Handy–Bessis bounds for the well 0.5 exp(x) + exp(−x)

A particle on the whole line has H = ½p² + V, with V = 0.5 exp(x) + exp(−x) and ħ = m = 1. Bound the lowest level, E₀.

Bounds are rounded outwards (lower ones down, upper ones up). Widths and widening factors come from the printed numbers.

In z = eˣ the potential is 0.5z + z⁻¹, and a prime is d/dx = z d/dz. The lowest state has no node, so μₜ = ∫zᵗψ dx are the moments of a positive measure. For a test function h, (H − E)h = R with
  R = −0.5h″ + (0.5z + z⁻¹ − E)h.
At E = E₀, ∫Rψ dx = 0. Taking h = zᵗ for any integer t gives
  0.5μₜ₊₁ − [0.5t² + E]μₜ + μₜ₋₁ = 0
With μ₀ = 1, in terms of E and μ₁,
  μ₋₁ = E − 0.5μ₁
  μ₋₂ = −0.5 + 0.5E + E² − 0.25μ₁ − 0.5Eμ₁
  μ₂ = −2 + μ₁ + 2Eμ₁
  μ₋₃ = −1 + 2.5E² + E³ − 0.25μ₁ − 1.25Eμ₁ − 0.5E²μ₁
  μ₃ = −8 − 4E + 2μ₁ + 10Eμ₁ + 4E²μ₁

Their Hankel matrix must be positive, also when weighted by z. Where that fails, some h has R > 0, which the integral above forbids at E₀. At E = 1.64,
  h = z² − 24z + 190 − 67z⁻¹ + 10z⁻²
  h″ = 4z² − 24z − 67z⁻¹ + 40z⁻²
  R = 0.5z³ − 15.64z² + 147.36z − 369.1 + 338.38z⁻¹ − 103.4z⁻² + 10z⁻³
R is positive for z > 0, with minimum 0.50 at z ≈ 1.38. As h > 0 too, the local energy E + R/h exceeds E, and E₀ > 1.64 (Barta).
At E = 1.7,
  h = z⁴ + 4000z² − 63000z + 410000 − 215000z⁻¹ + 53000z⁻² − 5000z⁻³ + 200z⁻⁴
  h″ = 16z⁴ + 16000z² − 63000z − 215000z⁻¹ + 212000z⁻² − 45000z⁻³ + 3200z⁻⁴
  R = 0.5z⁵ − 9.7z⁴ + 2001z³ − 46300z² + 347600z − 867500 + 909500z⁻¹ − 413600z⁻² + 84100z⁻³ − 6940z⁻⁴ + 200z⁻⁵
R is positive for z > 0, with minimum 1200 at z ≈ 1.34. Also h > 0, so E₀ > 1.7.
At E = 4,
  h = z³ − 50z² + 930z − 5000 + 2000z⁻¹ − 230z⁻² + 10z⁻³
  h″ = 9z³ − 200z² + 930z + 2000z⁻¹ − 920z⁻² + 90z⁻³
  R = 0.5z⁴ − 33.5z³ + 766z² − 6735z + 21930 − 14115z⁻¹ + 3385z⁻² − 315z⁻³ + 10z⁻⁴
R is positive for z > 0, with minimum 80 at z ≈ 6.94. Here h changes sign at z ≈ 0.271 and 8.01. Kept only where h < 0, so that hR < 0, the test function is a trial state of energy below E, so E₀ < 4.
The table has the best bounds found as more moments are used, each with an exactly checked h. Diagonalization guides the search for E. The interval's width is relative to the first excitation energy, E₁ − E₀ ≈ 1.30.

moments | matrix size | E₀ | width | seconds
z⁻¹ to z | 2 | ≥ 1.41 | — | 0.02
z⁻² to z² | 3 | ≥ 1.41 | — | 0.02
z⁻³ to z³ | 4 | ≥ 1.67 | — | 0.03
z⁻⁴ to z⁴ | 5 | [1.67, 3.41] | 1.3 | 0.05
z⁻⁵ to z⁵ | 6 | [1.81, 3.41] | 1.2 | 0.05
z⁻⁶ to z⁶ | 7 | [1.81, 2.46] | 0.50 | 0.06
z⁻⁷ to z⁷ | 8 | [1.89, 2.46] | 0.44 | 0.07
z⁻⁸ to z⁸ | 9 | [1.89, 2.25] | 0.28 | 0.08
z⁻¹⁰ to z¹⁰ | 11 | [1.93, 2.16] | 0.18 | 0.1
z⁻¹² to z¹² | 13 | [1.96, 2.12] | 0.12 | 0.2
z⁻¹⁴ to z¹⁴ | 15 | [1.98, 2.10] | 0.092 | 0.2
z⁻¹⁶ to z¹⁶ | 17 | [1.999, 2.079] | 0.062 | 0.3

With moments from z⁻¹⁴ to z¹⁴: leaving out the matrix weighted by z widens the interval to [1.80, 2.10], by a factor of 2.5.